Handy–Bessis bounds for the potential −0.5/r + 0.25r (two dimensions, ℓ = 2)

A particle in two dimensions has H = p² + V(r), with V = −0.5/r + 0.25r and ħ = 2m = 1. Its angular momentum is ℓ = 2. Bound the lowest level of this sector, E₀.

Bounds, including derived ones, are rounded outwards (lower ones down, upper ones up). Widths and widening factors come from the printed numbers.

The reduced radial function u obeys −u″ + Uu = Eu, with U = 3.75r⁻² − 0.5r⁻¹ + 0.25r, and vanishes at the origin like r^(5/2). The lowest state has no node, so μₜ = ∫rᵗ Gu dr, with G = r^(5/2), are the moments of a positive measure. For a test function Gh, (H − E)Gh = GR with
  R = −h″ − 5r⁻¹h′ + (0.25r − 0.5r⁻¹ − E)h.
At E = E₀, ∫GRu dr = 0. Taking h = rᵗ gives
  0.25μₜ₊₁ − Eμₜ − 0.5μₜ₋₁ − t(t + 4)μₜ₋₂ = 0
With μ₀ = 1, in terms of E and μ₁,
  μ₋₁ = −2E + 0.5μ₁
  μ₂ = 2 − 40E + 10μ₁ + 4Eμ₁
  μ₃ = 48 + 8E − 160E² + 2μ₁ + 40Eμ₁ + 16E²μ₁
  μ₄ = 4 + 112E + 32E² − 640E³ + 104μ₁ + 16Eμ₁ + 160E²μ₁ + 64E³μ₁
  μ₅ = 352 − 5088E + 128E² + 128E³ − 2560E⁴ + 1284μ₁ + 1008Eμ₁ + 96E²μ₁ + 640E³μ₁ + 256E⁴μ₁

Their Hankel matrix must be positive, also when weighted by r⁻¹. For instance,
  μ₂ − μ₁² = 2 − 40E + 10μ₁ + 4Eμ₁ − μ₁² ≥ 0
  μ₁μ₃ − μ₂² = −4 + 160E − 1600E² + 8μ₁ + 792Eμ₁ + 160E²μ₁ − 98μ₁² − 40Eμ₁² ≥ 0
Where that fails, some h has R > 0, which the integral above forbids at E₀. At E = 1.3,
  h = r⁵ + 100r⁴ − 4000r³ + 54000r² − 321000r + 728000
  h′ = 5r⁴ + 400r³ − 12000r² + 108000r − 321000
  h″ = 20r³ + 1200r² − 24000r + 108000
  R = 0.25r⁶ + 23.7r⁵ − 1130.5r⁴ + 18605r³ − 151650r² + 656300r − 1433900 + 1241000r⁻¹
R is positive for r > 0, with minimum 460 at r ≈ 3.10. As h > 0 too, the local energy E + R/h exceeds E, and E₀ > 1.3 (Barta).
At E = 1.45,
  h = r⁷ + 1000r⁶ − 44000r⁵ + 740000r⁴ − 5800000r³ + 18000000r² + 13900000r − 146000000
  h′ = 7r⁶ + 6000r⁵ − 220000r⁴ + 2960000r³ − 17400000r² + 36000000r + 13900000
  h″ = 42r⁵ + 30000r⁴ − 880000r³ + 8880000r² − 34800000r + 36000000
  R = 0.25r⁸ + 248.55r⁷ − 12450.5r⁶ + 248223r⁵ − 2561000r⁴ + 14520000r³ − 43405000r² + 56145000r − 11250000 + 3500000r⁻¹
R is positive for r > 0, with minimum 26000 at r ≈ 7.30. Here h changes sign at r ≈ 7.21. Kept only where h < 0, so that hR < 0, the test function is a trial state of energy below E, so E₀ < 1.45.
The table has the best bounds found as more moments are used, each with an exactly checked h. Diagonalization guides the search for E. The interval's width is relative to the first excitation energy in this sector, E₁ − E₀ ≈ 0.599.

moments up to | matrix size | E₀ | width | seconds
r² | 2 | none | — | 0.02
r⁴ | 3 | [1.08, 5.27] | 7.0 | 0.05
r⁶ | 4 | [1.328, 1.98] | 1.1 | 0.04
r⁸ | 5 | [1.363, 1.43] | 0.11 | 0.04
r¹⁰ | 6 | [1.364, 1.3760] | 0.020 | 0.05
r¹² | 7 | [1.3709, 1.37343] | 0.0042 | 0.06
r¹⁴ | 8 | [1.37290, 1.37335] | 7.5×10⁻⁴ | 0.05
r¹⁶ | 9 | [1.373011, 1.37310] | 1.5×10⁻⁴ | 0.06
r²⁰ | 11 | [1.3730220, 1.37302460] | 4.3×10⁻⁶ | 0.09
r²⁴ | 13 | [1.373024228, 1.37302430] | 1.2×10⁻⁷ | 0.1

With moments up to r¹⁰: leaving out the matrix weighted by r⁻¹ widens the interval to [1.364, 1.386], by a factor of 1.8. Any positive factor may multiply both the measure and the test function, which changes the recursion. With moments up to r¹⁰, and factors scaled to the diagonalized state's size:

factor | E₀ | width
exp(−0.3r) | [1.3724, 1.3743] | 0.0032
exp(−0.8r) | [1.37276, 1.373058] | 5.0×10⁻⁴
exp(−2r) | [1.37262, 1.37329] | 0.0011

With the factor exp(−0.8r),
  R = −h″ + (1.6 − 5r⁻¹)h′ + (0.25r − 0.64 + 3.5r⁻¹ − E)h
  0.25μₜ₊₁ − [0.64 + E]μₜ + 0.1(16t + 35)μₜ₋₁ − t(t + 4)μₜ₋₂ = 0
At E = 1.367,
  h = r⁵ + 400r⁴ − 6700r³ + 26000r² + 22600r + 83000
  h′ = 5r⁴ + 1600r³ − 20100r² + 52000r + 22600
  h″ = 20r³ + 4800r² − 40200r + 52000
  R = 0.25r⁶ + 97.993r⁵ − 2466.3r⁴ + 23861.9r³ − 114942r² + 290291.8r − 363321 + 177500r⁻¹
R is positive for r > 0, with minimum 220 at r ≈ 3.73. Also h > 0, so E₀ > 1.367.
At E = 1.3745,
  h = r⁷ + 1000r⁶ − 23600r⁵ + 160000r⁴ − 38000r³ − 1200000r² − 7200000r − 10200000
  h′ = 7r⁶ + 6000r⁵ − 118000r⁴ + 640000r³ − 114000r² − 2400000r − 7200000
  h″ = 42r⁵ + 30000r⁴ − 472000r³ + 1920000r² − 228000r − 2400000
  R = 0.25r⁸ + 247.9855r⁷ − 7899.8r⁶ + 100565.2r⁵ − 663220r⁴ + 2422551r³ − 4818000r² + 4712400r − 1772100 + 300000r⁻¹
R is positive for r > 0, with minimum 4900 at r ≈ 2.59. Here h changes sign at r ≈ 9.52, so E₀ < 1.3745.

moments up to | E₀ with this factor | width | seconds
r² | ≥ 1.26 | — | 0.02
r⁴ | [1.29, 1.411] | 0.20 | 0.04
r⁶ | [1.3684, 1.386] | 0.029 | 0.03
r⁸ | [1.3722, 1.3741] | 0.0032 | 0.04
r¹⁰ | [1.37276, 1.373058] | 5.0×10⁻⁴ | 0.04
r¹² | [1.373018, 1.373057] | 6.5×10⁻⁵ | 0.05
r¹⁴ | [1.3730219, 1.3730251] | 5.3×10⁻⁶ | 0.06
r¹⁶ | [1.37302410, 1.37302434] | 4.0×10⁻⁷ | 0.06
r²⁰ | [1.373024234, 1.373024239] | 8.3×10⁻⁹ | 0.09

Perturbation theory about the Coulomb potential −4/r, whose lowest state is r^(5/2) exp(−0.8r), multiplies that state by 1 + h₁ + h₂ + …, with
  h₁ = (224r − 25r²)/320
  h₂ = (2064573r² − 487600r³ + 30000r⁴)/9830400
Its partial sums, of the terms as rounded, compare with the best bounds on E₀ as follows.

order | energy term | sum | (sum − nearer bound)/(E₁ − E₀)
0 and 1 | 1.4175 | 1.4175 | 0.074
2 | ≈ −0.0702 | 1.3473 | −0.043
3 | ≈ 0.0493 | 1.3966 | 0.039
4 | ≈ −0.0668 | 1.3298 | −0.072
5 | ≈ 0.1705 | 1.5003 | 0.21
6 | ≈ −0.5831 | 0.9172 | −0.76

Let E* be the lowest level for ℓ = 3. With test functions r^(7/2) exp(−0.8r) h,
  R = −h″ + (1.6 − 7r⁻¹)h′ + (0.25r − 0.64 + 5.1r⁻¹ − E)h
  0.25μₜ₊₁ − [0.64 + E]μₜ + 0.1(16t + 51)μₜ₋₁ − t(t + 6)μₜ₋₂ = 0
  μ₋₁ = (64 + 100E − 25μ₁)/510
  μ₂ = (−29690 + 7000E + 1514μ₁ + 5100Eμ₁)/1275
  μ₃ = (139840 − 2521000E + 700000E² − 961354μ₁ + 477800Eμ₁ + 510000E²μ₁)/31875
At E = 1.726,
  h = r⁵ + 400r⁴ − 7400r³ + 33000r² + 16000r + 93000
  h′ = 5r⁴ + 1600r³ − 22200r² + 66000r + 16000
  h″ = 20r³ + 4800r² − 44400r + 66000
  R = 0.25r⁶ + 97.634r⁵ − 2783.3r⁴ + 30303.4r³ − 163338r² + 459094r − 640838 + 362300r⁻¹
R is positive for r > 0, with minimum 280 at r ≈ 4.38. Also h > 0, so E* > 1.726.
At E = 1.75,
  h = r⁵ − 38r⁴ + 470r³ − 1730r² − 1670r − 1600
  h′ = 5r⁴ − 152r³ + 1410r² − 3460r − 1670
  h″ = 20r³ − 456r² + 2820r − 3460
  R = 0.25r⁶ − 11.89r⁵ + 221.42r⁴ − 2047.8r³ + 9890.2r² − 23457.7r + 20315 + 3530r⁻¹
R is positive for r > 0, with minimum 11 at r ≈ 6.55. Here h changes sign at r ≈ 10.5, so E* < 1.75.
Moments up to r²⁰ put E* in [1.736880621, 1.736880629], and E* − E₀ in [0.363856382, 0.363856395].